Choosing N-representability conditions beyond P, Q and G: 6 electrons in 6 orbitals of [3]dendralene with its C3–C4 bond stretched to 3.30 Å

[3]dendralene (C₆H₈, SMILES C=CC(=C)C=C, with its heavy atoms numbered from the left), with its C3–C4 bond stretched from 1.34 to 3.30 Å. Bond lengths in Å: C1–C2 1.33. We keep 6 electrons in 6 atom-centred combinations of RHF/6-31G orbitals, and freeze the other 38. They are 1 = sp(C3), 2 = p(C1), 3 = p(C2), 4 = p(C4), 5 = p(C3), 6 = pz(C4).

H = Σ h_pq E_pq + ½ Σ (pq|rs)(E_pq E_rs − δ_qr E_ps), where E_pq = a_p†a_q + b_p†b_q, and a and b annihilate up and down electrons. Our bounds are for this finite model, defined by these rounded integrals, with h_pq = h_qp, (pq|rs) = (qp|rs) = (rs|pq) and all others zero. All energies are in millihartree.
h11 = −1850, h22 = −1229, h33 = −1489, h44 = −1412, h55 = −1625, h66 = −1523, h12 = 7, h13 = −44, h15 = −3, h16 = 29, h23 = −138, h25 = −2, h26 = −1, h34 = 1, h35 = −94, h36 = −1, h45 = −2, h56 = −2
(11|11) = 639, (11|22) = 181, (11|33) = 278, (11|44) = 183, (11|55) = 530, (11|66) = 212, (22|22) = 603, (22|33) = 330, (22|44) = 96, (22|55) = 200, (22|66) = 102, (33|33) = 623, (33|44) = 123, (33|55) = 307, (33|66) = 134, (44|44) = 544, (44|55) = 153, (44|66) = 520, (55|55) = 599, (55|66) = 172, (66|66) = 638
(13|13) = 1, (15|15) = 61, (16|16) = 2, (23|23) = 6, (35|35) = 3, (46|46) = 33
(11|12) = 2, (11|13) = −1, (11|15) = 2, (11|16) = 2, (11|23) = −4, (11|26) = 1, (11|35) = −11, (11|45) = −2, (22|12) = 5, (22|13) = −2, (22|15) = 3, (22|16) = 1, (22|23) = −13, (22|25) = 2, (22|26) = −1, (22|35) = −3, (33|12) = 3, (33|13) = −1, (33|15) = 2, (33|16) = 1, (33|23) = −13, (33|25) = 2, (33|35) = −9, (33|36) = 1, (33|45) = −1, (44|12) = −1, (44|16) = 10, (44|23) = −1, (44|26) = −2, (44|35) = −1, (44|45) = −1, (44|56) = 1, (55|12) = 2, (55|15) = 2, (55|16) = 5, (55|23) = −4, (55|26) = 1, (55|35) = −10, (55|45) = −3, (66|12) = −1, (66|16) = 12, (66|23) = −1, (66|26) = −2, (66|35) = −1, (66|45) = −1, (66|56) = 1
(13|15) = −4, (13|35) = 1, (14|46) = 1, (15|25) = −1, (15|35) = 1, (15|46) = −2, (23|35) = 1

How cheaply can we bound the energy E of the lowest singlet to within 1.5? The variational 2-RDM (two-electron reduced density matrix) lower bound, or bootstrap, is a semidefinite program. Its unknowns are the one- and two-body moments (expectation values), and it minimizes ⟨H⟩ under conditions that the true state meets. The moments that it finds, the minimizer, need not be those of any state. They can be taken real, and averaged over spin rotations. We start with the sum rules ⟨N⟩ = 6, ⟨E_pq N⟩ = 6⟨E_pq⟩ and ⟨S²⟩ = 0, and with ⟨O†O⟩ ≥ 0 for every O that removes two electrons (the P condition), adds two (Q) or moves one (G). At each step we try further conditions, going on to larger ones, up to a limit, if none gains much. We shortlist them by their results, and from that list keep the cheapest that meets the target, or else the cheapest that gains at least two thirds as much as the best.

For orbital 1, say, α1 = a1†a1, β1 = b1†b1, α1′ = 1 − α1, n1 = E11, q1 = n1 − 1, S1 is its spin, and s1 projects on single occupation. A configuration lists the number of electrons in each orbital. The upper bound comes from a trial state, here the lowest singlet eigenvector, at −5970.44. Its main configurations, with their weights rounded down, are 111111 59.8%, 120111 11.8%, 102111 11.3%, 112101 3.8%, 110121 3.2%, 211110 1.5%. Numbers are computed in floating point unless they are called proved. Proved bounds are rounded outwards. Unproved energies and gains can be off by 1 in their last digit, as we round them so that they add up. Working uses the printed numbers, an expectation value given without working uses the unrounded moments, and a 0 may be a small number rounded.

Step 1. P, Q and G give −5981.40, which leaves a gap of 10.96. We show a few of the moments, rounded, in units of 10⁻⁴. We mostly pick ones that differ a lot from the trial state's, or that a test below depends on.
moment | meaning | trial state | minimizer
q1 | excess electrons in sp(C3) | 318 | 1412
s1 | sp(C3) singly occupied | 9262 | 8390
q1q6 | excess electrons in sp(C3) times excess electrons in pz(C4) | −458 | −1225
S1·S4 | spin correlation of sp(C3) and p(C4) | −4160 | −2808
S1·S6 | spin correlation of sp(C3) and pz(C4) | −5007 | −5676
E53 | an electron from p(C2) to p(C3) | 3928 | 4038
E61 | an electron from sp(C3) to pz(C4) | −3438 | −4297
Against the trial state, the minimizer changes the terms of H that move no electrons by −2.1. Among the others, it saves most on moving an electron from sp(C3) to pz(C4) (−8.2), then an electron from p(C2) to p(C3) (−2.6).

Erdahl's T1 condition is ⟨O†O + OO†⟩ ≥ 0 for any sum O of products of three annihilators. The three-body terms cancel. T2 is like T1, but for products of a creator followed by two annihilators. The negative eigenvalues of the whole T1 matrix, over spin orbitals, add up to −10529 in those units, with most weight on products of the orbitals 156 (10%), 446 (9%), 146 (6%) and 166 (5%). Those of T2 add up to −44957, led by 4†15 (4%), 4†16 (4%), 1†16 (3%) and 6†16 (3%).

To find the numbered tests, we scan thousands of simple inequalities at the minimizer, and pick a few that it breaks, favouring short ones with a large estimated gain.

(1) W = 8 S1·S6 + 5 S1·S4 vanishes unless sp(C3) has an unpaired electron. If only orbital 6 has one too, W ≥ −6, and if only 4 has, W ≥ −15/4. If both have, W is 13/4 in the quartet and −27/4 or ¼ in the doublets. So W ≥ −(27/4) s1.
⟨(27/4) s1 + 8 S1·S6 + 5 S1·S4⟩ = (27/4)(8390) + 8(−5676) + 5(−2808) = −2815.5, which is impossible. The trial state gives 1659. Mixing in 2815.5/4474.5 ≈ 63% of the trial state would repair it, so alone it can close at most that much of the gap.

(2) X = q1 + q6, the electrons in sp(C3) and pz(C4) less 2, takes integer values, so X² ≥ X.
⟨X⟩ = ⟨q1 + q6⟩ = 1412 + (−557) = 855
⟨X²⟩ = ⟨2 − s1 − s6 + 2 q1q6⟩ = 20000 − 8390 − 8791 + 2(−1225) = 369
⟨½X(X − 1)⟩ = ½(369) − ½(855) = −243, which is impossible. The trial state gives 92.

T2′ extends T2 by letting each of its two squares add its own single annihilators, on any of the same orbitals, to O. Braces limit O to some orbitals. Three sets in braces give the orbitals for each of O's three factors. Doublet or quartet limits O to that spin. We can ask that a few orbitals have a positive reduced density matrix, with only the electron numbers and spins that the other orbitals can complete. Its higher moments are new unknowns, shared with any other condition on those orbitals. Occupation probabilities are only the diagonal of a density matrix: each pattern of up and down electrons on the orbitals gets a nonnegative probability. The Brillouin conditions are ⟨[H, E_pq]⟩ = 0, which holds in any eigenstate.
A condition's cost is its number of Lagrange multipliers: one for an equation or inequality, and r(r + 1)/2 for each spin block with r rows, which makes 2034 for P, Q and G. Its least eigenvalue is that of its matrix at the current minimizer, in the moments' units, with a row for each distinct product of operators. Its gain is the rise in the bound when we add it and solve again. A density matrix has a row for each allowed state. Higher moments are chosen to make the least eigenvalue as large as possible, even where kept conditions share them.
To search for good orbitals for a type of condition, we estimate the gains of many choices, solve with up to three of the most promising, and list the best. Other candidates may just take the orbitals of a numbered test. In all we solve with 16 conditions, and list 10.
condition | cost | least eigenvalue | gain
(1) alone | 1 | – | 0.65
Brillouin conditions | 15 | – | 0.00
(2) for every choice of orbitals | 15 | – | 0.28
density matrix of {1,6} | 15 | −30 | 0.28
occupation probabilities of {1,4,6} | 36 | −7.6 | 0.59
T2′ on {1,4} | 81 | −34 | 0.02
doublet T1 on {1,6}{4,6}{2,4,6} | 91 | −748 | 2.58
density matrix of {1,4,6} | 105 | −88 | 4.50
T1 on {4}{1,3,4,6}{2,3,4,5} | 289 | −613 | 3.28
T2′ on {1,2,6}†{4}{1,4,6} | 297 | −667 | 2.21
Nothing comes from the Brillouin conditions, since P, Q and G are the same in any orbitals, so that no rotation of the minimizer can lower its energy. We keep the density matrix of {1,4,6}, and the gap falls to 6.46.

Step 2.
moment | meaning | trial state | minimizer
q1 | excess electrons in sp(C3) | 318 | 647
s2 | p(C1) singly occupied | 7285 | 7421
S1·S4 | spin correlation of sp(C3) and p(C4) | −4160 | −3591
S2·S4 | spin correlation of p(C1) and p(C4) | −1869 | −2120
E61 | an electron from sp(C3) to pz(C4) | −3438 | −3814

The negative eigenvalues of T1 add up to −7616, led by 156 (8%), 235 (6%), 123 (6%) and 234 (5%). Those of T2 add up to −32778, led by 6†14 (2%), 6†15 (2%), 4†16 (2%) and 6†16 (2%).

(3) This tests the amplitude for moving an electron from p(C1) to p(C3) with the T1 operators u = a2b2a3, v = a2b3a5 and w = a1a2b3, writing (u,v) for ⟨u†v + vu†⟩.
(u,u) = ⟨α2β2α3 + α2′β2′α3′⟩ = ⟨½ − ½ s2 + ½ q2q3⟩ = 166
(v,v) = ⟨α2β3α5 + α2′β3′α5′⟩ = ⟨¼ + ¼ q2q3 + ¼ q2q5 + ¼ q3q5 − ⅓ S2·S3 + ⅓ S2·S5 − ⅓ S3·S5⟩ = 4066
(w,w) = ⟨α1α2β3 + α1′α2′β3′⟩ = ⟨¼ + ¼ q1q2 + ¼ q1q3 + ¼ q2q3 + ⅓ S1·S2 − ⅓ S1·S3 − ⅓ S2·S3⟩ = 3881
(u,v) = ⟨a5†b3†b2a3⟩ = ⟨⅙ E52 + ⅙ E52q3 + ⅓ E32E53⟩ = 799
(u,w) = ⟨a3†b2†b3a1⟩ = ⟨⅙ E21 + ⅙ E21q3 + ⅓ E31E23⟩ = 368
(v,w) = ⟨−a5†a1 + a5†a1α2 + a5†a1β3⟩ = ⟨⅙ E51q2 + ⅓ E51q3 − ⅙ E21E52 + ⅙ E31E53⟩ = 200
For O = 11u − 2v − w, (O,O) = 121(166) + 4(4066) + 3881 − 44(799) − 22(368) + 4(200) = −2221, which is impossible. The trial state gives 628.

(4) This tests the amplitude for moving an electron from p(C1) to p(C3) with the T2 operators u = b4†a2a3, v = b4†a3a5 and w = b4†a1a3.
(u,u) = ⟨α2α3β4′ + α2′α3′β4⟩ = ⟨¼ + ¼ q2q3 − ¼ q2q4 − ¼ q3q4 + ⅓ S2·S3 + ⅓ S2·S4 + ⅓ S3·S4⟩ = 23
(v,v) = ⟨α3β4′α5 + α3′β4α5′⟩ = ⟨¼ − ¼ q3q4 + ¼ q3q5 − ¼ q4q5 + ⅓ S3·S4 + ⅓ S3·S5 + ⅓ S4·S5⟩ = 554
(w,w) = ⟨α1α3β4′ + α1′α3′β4⟩ = ⟨¼ + ¼ q1q3 − ¼ q1q4 − ¼ q3q4 + ⅓ S1·S3 + ⅓ S1·S4 + ⅓ S3·S4⟩ = 1226
(u,v) = ⟨−a5†a2α3 + a5†a2β4⟩ = ⟨⅙ E52 − ⅙ E52q3 + ⅓ E52q4 + ⅙ E32E53 + ⅙ E42E54⟩ = 169
(u,w) = ⟨a2†a1α3 − a2†a1β4⟩ = ⟨−⅙ E21 + ⅙ E21q3 − ⅓ E21q4 − ⅙ E31E23 − ⅙ E41E24⟩ = −261
(v,w) = ⟨−a5†a1α3 + a5†a1β4⟩ = ⟨⅙ E51 − ⅙ E51q3 + ⅓ E51q4 + ⅙ E31E53 + ⅙ E41E54⟩ = 196
For O = 5u − 2v + w, (O,O) = 25(23) + 4(554) + 1226 − 20(169) + 10(−261) − 4(196) = −2757, which is impossible. The trial state gives 1178.

We solve with 20 conditions, and list 9.
condition | cost | least eigenvalue | gain
(4) with any coefficients | 6 | −98 | 0.07
T2 on {4}†{3}{1,2,5} | 27 | −98 | 0.07
T1 on {3}{1,2}{2,5} | 34 | −35 | 0.29
occupation probabilities of {2,3,5} | 36 | 0.87 | 0.00
T2′ on {1,2} | 81 | 196 | 0.00
density matrix of {2,3,5} | 105 | −9.8 | 0.95
T1 on {2,3}{1,2,5}{1,2,5} | 130 | −169 | 1.92
T2′ on {3,4,5}†{1,6}{1,6} | 259 | −144 | 0.10
doublet T1 on {1,5}{1,2,5}{2,3,5,6} | 300 | −211 | 1.92
We keep T1 on {2,3}{1,2,5}{1,2,5}, and the gap falls to 4.54.

Step 3.
moment | meaning | trial state | minimizer
S1·S4 | spin correlation of sp(C3) and p(C4) | −4160 | −3534
S2·S6 | spin correlation of p(C1) and pz(C4) | −1452 | −1074
E61 | an electron from sp(C3) to pz(C4) | −3438 | −3827
E14E65 | electrons from p(C4) to sp(C3) and from p(C3) to pz(C4) | −764 | −2191
E64E65 | electrons from p(C4) to pz(C4) and from p(C3) to pz(C4) | −59 | −454

The negative eigenvalues of T1 add up to −7547, led by 146 (6%), 156 (5%), 235 (5%) and 166 (4%). Those of T2 add up to −33896, led by 5†16 (3%), 4†16 (3%), 6†14 (3%) and 6†15 (3%).

(5) This tests the amplitude for moving two electrons from p(C4) and p(C3) to pz(C4) with the T1 operators u = a4b4a5, v = a2a4b4, w = a4a6b6 and x = a1b4a6.
(u,u) = ⟨α4β4α5 + α4′β4′α5′⟩ = ⟨½ − ½ s4 + ½ q4q5⟩ = 49
(v,v) = ⟨α2α4β4 + α2′α4′β4′⟩ = ⟨½ − ½ s4 + ½ q2q4⟩ = 109
(w,w) = ⟨α4α6β6 + α4′α6′β6′⟩ = ⟨½ − ½ s6 + ½ q4q6⟩ = 234
(x,x) = ⟨α1β4α6 + α1′β4′α6′⟩ = ⟨¼ + ¼ q1q4 + ¼ q1q6 + ¼ q4q6 − ⅓ S1·S4 + ⅓ S1·S6 − ⅓ S4·S6⟩ = 989
(u,v) = ⟨−a5†a2 + a5†a2α4 + a5†a2β4⟩ = ⟨½ E52q4⟩ = 77
(u,w) = ⟨−a6†b6†b4a5⟩ = ⟨−½ E64E65⟩ = 227
(u,x) = ⟨a1†a6†a5a4⟩ = ⟨⅙ E14E65 − ⅙ E64E15⟩ = −352
(v,w) = ⟨−a6†b6†b4a2⟩ = ⟨−½ E62E64⟩ = −145
(v,x) = ⟨−a1†a6†a4a2⟩ = ⟨−⅙ E12E64 + ⅙ E62E14⟩ = −12
(w,x) = ⟨−a4†b6†b4a1⟩ = ⟨−⅙ E61 − ⅙ E61q4 − ⅓ E41E64⟩ = −67
For O = 4u − 2v − 2w + x, (O,O) = 16(49) + 4(109) + 4(234) + 989 − 16(77) − 16(227) + 8(−352) + 8(−145) − 4(−12) − 4(−67) = −5379, which is impossible. The trial state gives 1080. So alone it can close at most 5379/6459 ≈ 83% of the gap.

We solve with 34 conditions, and list 12. From a long list like this one we also drop some at random, but never the best of all.
condition | cost | least eigenvalue | gain
(5) alone | 1 | – | 0.03
(5) with any coefficients | 10 | −220 | 0.04
T2′ on {1,2} | 81 | 176 | 0.00
density matrix of {4,5,6} | 105 | −22 | 0.12
quartet T2 on {1,2,4,6}†{1,5,6}{4,5,6} | 300 | −302 | 0.43
doublet T1 on {1,5}{1,2,5}{2,3,5,6} | 300 | −118 | 0.56
doublet T1 on {1,4,6}{1,4,6}{2,4,5} | 300 | −336 | 0.46
T2′ on {4,5,6} | 606 | −228 | 0.03
T2′ on {1,2,3,4,5,6}†{1,6}{1,6} | 687 | −214 | 0.22
T1 on {1,2,3,5,6} | 875 | −154 | 1.80
T1 on {1,2,5}{1,3,6}{2,3,4,5,6} | 1602 | −300 | 2.46
T2′ on {1,4,5,6}†{1,6}{1,4,5,6} | 1806 | −435 | 0.51
We keep T1 on {1,2,3,5,6}, and the gap falls to 2.74.

Step 4.
moment | meaning | trial state | minimizer
S1·S4 | spin correlation of sp(C3) and p(C4) | −4160 | −3842
S2·S4 | spin correlation of p(C1) and p(C4) | −1869 | −2134
E61 | an electron from sp(C3) to pz(C4) | −3438 | −3664
E14E65 | electrons from p(C4) to sp(C3) and from p(C3) to pz(C4) | −764 | −2947
E61E54 | electrons from sp(C3) to pz(C4) and from p(C4) to p(C3) | −1782 | −3916
Against the trial state, the minimizer changes the terms of H that move no electrons by +0.81. Among the others, it saves most on moving an electron from sp(C3) to pz(C4) (−2.31), then an electron from p(C2) to p(C3) (−2.01), then an electron from p(C4) to p(C3) (−1.19).

The negative eigenvalues of T1 add up to −5064, led by 144 (8%), 445 (7%), 166 (6%) and 116 (5%). Those of T2 add up to −26244, led by 4†16 (4%), 5†16 (4%), 6†14 (3%) and 1†56 (3%).

(6) This tests the amplitude for moving two electrons from sp(C3) and p(C4) to p(C3) and pz(C4) with the T1 operators u = a1a4b4, v = a1a6b6 and w = a4b5a6.
(u,u) = ⟨α1α4β4 + α1′α4′β4′⟩ = ⟨½ − ½ s4 + ½ q1q4⟩ = 162
(v,v) = ⟨α1α6β6 + α1′α6′β6′⟩ = ⟨½ − ½ s6 + ½ q1q6⟩ = 34
(w,w) = ⟨α4β5α6 + α4′β5′α6′⟩ = ⟨¼ + ¼ q4q5 + ¼ q4q6 + ¼ q5q6 − ⅓ S4·S5 + ⅓ S4·S6 − ⅓ S5·S6⟩ = 5901
(u,v) = ⟨a6†b6†b4a4⟩ = ⟨½ E64²⟩ = −66
(u,w) = ⟨a6†b5†b4a1⟩ = ⟨⅙ E51E64 + ⅓ E61E54⟩ = −1255
(v,w) = ⟨−a1†b6†b5a4⟩ = ⟨−⅓ E14E65 − ⅙ E64E15⟩ = 996
For O = 4u − 4v + w, (O,O) = 16(162) + 16(34) + 5901 − 32(−66) + 8(−1255) − 8(996) = −6859, which is impossible. The trial state gives 2438. So alone it can close at most 6859/9297 ≈ 74% of the gap.

We solve with 11 conditions, and list 7.
condition | cost | least eigenvalue | gain
(6) alone | 1 | – | 0.04
quartet T2 on {1,2,5,6}†{1,5,6}{4,5,6} | 300 | −237 | 0.42
T2′ on {4,5,6} | 606 | −98 | 0.06
density matrix of {1,4,5,6} | 860 | −14 | 1.40
T1 on {1,2,4,5,6} | 875 | −391 | 0.71
T2′ on {1,2,4,5,6}†{1,6}{1,4,6} | 1395 | −327 | 0.46
T1 on {1,2,5}{1,3,6}{2,3,4,5,6} | 1602 | −301 | 0.93
We keep the density matrix of {1,4,5,6}, and the gap falls to 1.34.

These four additions cost 1970, and meet the target. Leaving out each addition in turn would lose 0.00, 0.00, 1.14 and 1.40. So T1 on {2,3}{1,2,5}{1,2,5}, the costliest that the target can spare, could now be dropped, which would save 130 and leave a gap of 1.34. For comparison, P, Q and G would leave 1.47 with all of T1 at a cost of 2695, or 0.49 with all of T2′ at a cost of 30201.

For the conditions that we kept, the Lagrange multipliers write H as a constant plus terms with nonnegative expectation values (a sum-of-squares certificate, too long to print). Rounding them and the trial state, checking in exact arithmetic and rounding the result outwards proves −5971.79 ≤ E ≤ −5970.43.
Evaluating the certificate in the trial state shows where the remaining gap is, rounded so as to add up: 0.10 in P, 0.08 in Q, 0.37 in G, 0.01 in the density matrix of {1,4,6}, 0.49 in T1 on {1,2,3,5,6} and 0.29 in the density matrix of {1,4,5,6}. The other condition has under 0.01.